Ground-state energy of soft matter on a line with the dome-shaped repulsion max(0, 1 − (r/2.7)²)³

Identical classical particles lie on a line at mean density 1, with the pair energy v(r) = max(0, 1 − (r/2.7)²)³. They may coincide. Bound e₀, the infimum of the energy per particle e over all periodic configurations, with any cell and any number of particles in it.

Bounds are rounded outwards (lower ones down, upper ones up) after allowing for numerical error, which can move even a round value. Unless stated otherwise, gaps come from the printed bounds.

Poisson summation gives, for any smooth and rapidly falling radial h,
e = [ĥ(0) − h(0)]/2 + ½ Σ n (v − h)(r) + ½ Σ m ĥ(k),
where n is the mean number of partners at distance r, m ≥ 0 is the Bragg intensity at |k| > 0 (1 for each reciprocal vector of a lattice), and transforms use exp(−2πik·x). The first term is Cohn and Kumar's bound if h ≤ v and ĥ ≥ 0. Numerically v̂(0) = 2.4686, and v̂ dips to −0.053 at k = 0.48, so h = v isn't allowed. The evenly spaced crystal has its first Bragg shell at 1.000, and putting that at the dip would take (1.000/0.48) = 2.1 particles per site.

The best trial crystal from a wider scan, and four of its rivals, with each pair on a site costing v(0) = 1. Both v and e use the unrounded r, and e covers all shells, with the tail bounded.
crystal | per site | first three r (n) on other sites | v(r) | e, at most
evenly spaced | 2 | 2 (4), 4 (4), 6 (4) | 0.0919, 0, 0 | 0.68384
evenly spaced | 1 | 1 (2), 2 (2), 3 (2) | 0.642, 0.0919, 0 | 0.7343
evenly spaced | 3 | 3 (6), 6 (6), 9 (6) | 0, 0, 0 | 1.001
evenly spaced | 4 | 4 (8), 8 (8), 12 (8) | 0, 0, 0 | 1.501
evenly spaced | 5 | 5 (10), 10 (10), 15 (10) | 0, 0, 0 | 2.01

A certificate of degree 3. With x = 0.25πr² and y = πk²/0.25, the transform takes x, x², x³ times e⁻ˣ to 0.5 − y, 0.75 − 3y + y², 1.875 − 11.25y + 7.5y² − y³ times 0.25^(−1/2) e⁻ʸ. So
h = (0.9999 + 0.2035x + 0.3041x² − 0.08152x³) e⁻ˣ has
ĥ = 0.25^(−1/2) (1.176875 − 0.1987y − 0.3073y² + 0.08152y³) e⁻ʸ.
Interval arithmetic proves h ≤ v and ĥ ≥ 0. It's nearly tight at r = 0 (v = 1.000, h = 0.9999), r = 2.13 (v = 0.05386, h = 0.05380) and k = 0.47 (ĥ = 0.00013). With ĥ(0) = 2.3538 it gives e₀ ≥ 0.6769.

Higher degrees, verified in the same way, with the best of five widths. Gaps are relative to the correlation energy, 0.5505, by which the upper bound undercuts the 1.2343 of uncorrelated particles. The shells (uncertified) are the first with a weight over 0.001 in the relaxed optimum, the cheapest n, m ≥ 0 that obey Poisson's formula to that degree. No configuration need have them.
degree | x/πr² | r (n) | k (m) | lower bound | gap | seconds (for that width)
3 | 0.25 | 0 (1.12), 2.133 (4.32) | 0.472 (2.03) | 0.67721 | 1.2% | 0.06
7 | 0.25 | 0 (1.11), 2.106 (4.21), 4.212 (4.22) | 0.475 (2), 0.95 (2) | 0.67946 | 0.80% | 0.1
15 | 0.6 | 0 (1.11), 2.106 (4.21), 4.211 (4.22) | 0.475 (2), 0.95 (2) | 0.67946 | 0.80% | 0.2
Degrees 27 and 41 gave no better verified bound. So 0.67946 ≤ e₀ ≤ 0.68384.

The gap, from unrounded values, shell by shell in the best trial state:
shell | n or m | share of gap
r = 0 | 1 | under 0.1%
r = 2 | 4 | 1.0%
r = 4 | 4 | under 0.1%
k = 0.5 | 2 | 88.0%
k = 1 | 2 | 10.9%
k = 1.5 | 2 | 0.1%
Farther shells supply under 0.1%.

The last h also proves e₀ ≥ 1.17946ρ − 0.5 at every density ρ. If no two particles are closer than r₀, h ≤ v is only needed beyond it, and degree 41 gives e ≥ 0.67980 for r₀ = 0.05, e ≥ 0.68081 for r₀ = 0.1 and e ≥ 0.68522 for r₀ = 0.2. So no configuration that keeps all particles 0.2 apart can reach e₀.

The relaxed optimum ignores that particles are indivisible. Its shells, unrounded, give the count X in a random interval of length 2.1 the variance 0.012, but an integer with that mean has at least 0.09. Averaging (X − 2)(X − 3) ≥ 0 gives Yamada's condition Σ n γ(r) ≥ 2.4, where γ is the overlap of two such windows, which ends at r = 2.1. So h + λγ ≤ v adds 1.2λ to the bound. With λ ≈ 0.013 and a new h of degree 15, 0.67968 ≤ e₀ ≤ 0.68384, which closes 5.0% of the gap. The first shells move to r (n) = 0 (1.11), 2.055 (1.71), 2.146 (2.52).